Four spinless fermions on a ring with two barriers

Four spinless fermions (ħ = m = 1) move in the continuum on a ring of circumference 6, with −3 ≤ x ≤ 3, in the potential v(x) = 2χ[−1.75, −1.25] + χ[1.25, 1.75], where χ is 1 on its interval and 0 elsewhere. They have the Rydberg-dressed repulsion w(r) = 1/[1 + (r/2)⁶] along the chord r = (6/π)|sin(πΔx/6)|. E is the lowest level without flux. What does a flux Φ of half a quantum do?

Bounds, including those on w and one-particle levels, are rounded outwards (lower ones down, upper ones up). Tabulated gaps come from the printed numbers.

The lowest one-particle levels are:
Φ | orbital | free wavenumber | energy to first order in v | certified at least
0 | 1 | 0 | 0 + 0.250 | 0.185
0 | 2, 3 | ±(1/3)π | 0.548 + 0.250 ± 0.239 | 0.558, 0.974
0 | 4, 5 | ±(2/3)π | 2.193 + 0.250 ± 0.207 | 2.234, 2.661
0 | 6, 7 | ±π | 4.935 + 0.250 ± 0.159 | 5.021, 5.372
½ | 1, 2 | ±(1/6)π | 0.137 + 0.250 ± 0.082 | 0.272, 0.355
½ | 3, 4 | ±(1/2)π | 1.234 + 0.250 ± 0.075 | 1.410, 1.556
½ | 5, 6 | ±(5/6)π | 3.427 + 0.250 ± 0.061 | 3.620, 3.763
Dropping w gives E ≥ 0.185 + 0.558 + 0.974 + 2.234 = 3.951, and w ≥ w(6/π) ≥ 0.568 for each of six pairs raises that to 7.359.

A preliminary trial state gives E ≤ 8.74. Bazley's inequality w ≥ P[P(w + c)⁻¹P]⁻¹P − c holds for any projection P and shift c > 0. If P keeps the orbital products with energy under the cutoff 8.74 + 6c, all others stay at or above 8.74, and a finite matrix gives the bound. Projected singly, the pairs in the orbitals (1,2,3,4), even or odd under exchange, would trade means for harmonic means:
pair | number | ⟨w⟩ | 1/⟨1/(w + 0.05)⟩ − 0.05
(1,2) odd | 1 | 0.839 − 0.127 ≈ 0.712 | 0.690
(1,3) odd | 1 | 0.847 − 0.088 ≈ 0.759 | 0.731
(1,4) odd | 1 | 0.844 + 0.032 ≈ 0.876 | 0.859
(2,3) odd | 1 | 0.856 + 0.016 ≈ 0.872 | 0.854
(2,4) odd | 1 | 0.843 − 0.053 ≈ 0.790 | 0.753
(3,4) odd | 1 | 0.844 − 0.063 ≈ 0.781 | 0.745
First order is about 3.951 + 0.712 + 0.759 + 0.876 + 0.872 + 0.790 + 0.781 ≈ 8.741. The cutoff 9.04 keeps 15 states and gives 8.731. The best trial state's main configurations in the first eight orbitals have these uncertified weights.
orbitals | energy | in that matrix's lowest state | in the best trial state
(1,2,3,4) | 0.185 + 0.558 + 0.974 + 2.234 = 3.951 | 0.9995 | 0.9994
all others | – | 0.0005 | 0.0006

Rayleigh–Ritz gives upper bounds, and gaps are relative to w's effect, 4.79.
c | cutoff | states | lower | upper | gap | time
0.05 | 9.04 | 15 | 8.7312 | 8.7402 | 0.19% | 40 ms
0.7 | 12.94 | 40 | 8.7381 | 8.7396 | 0.031% | 60 ms
1.5 | 17.74 | 97 | 8.73922 | 8.73937 | 0.0031% | 70 ms
3 | 26.74 | 258 | 8.73925 | 8.73937 | 0.0025% | 0.11 s
7 | 50.74 | 1134 | 8.73925 | 8.73937 | 0.0025% | 0.91 s
At the fixed cutoff 26.74, c = 0.15 gives 8.73923, c = 1.5 gives 8.73924, c = 3 gives 8.73925 and c = 3.3 gives only the omitted states' 26.74 − 6 × 3.3 = 6.94. Altogether 8.73925 ≤ E ≤ 8.73937. Even without w, the enclosures of the orbital energies would leave a gap of 0.00011.

The same method encloses the other state.
state | bound without w | main orbitals and weight | lower | upper | minus E
lowest level at Φ = ½ | 3.593 | (1,2,3,4), over 99% | 8.38808 | 8.38822 | [−0.35129, −0.35103]
The flux lowers the ground state by between 0.35103 and 0.35129.

Other repulsions give:
w | ground state at Φ = 0 | at Φ = ½ | shift
0.1/[1 + (r/2)⁶] | [4.43115, 4.43126] | [4.07507, 4.07521] | [−0.35619, −0.35594]
0.25/[1 + (r/2)⁶] | [5.14948, 5.14959] | [4.79425, 4.79439] | [−0.35534, −0.35509]
0.5/[1 + (r/2)⁶] | [6.34641, 6.34653] | [5.99257, 5.99271] | [−0.35396, −0.35370]
1.5/[1 + (r/2)⁶] | [11.13078, 11.13089] | [10.78214, 10.78228] | [−0.34875, −0.34850]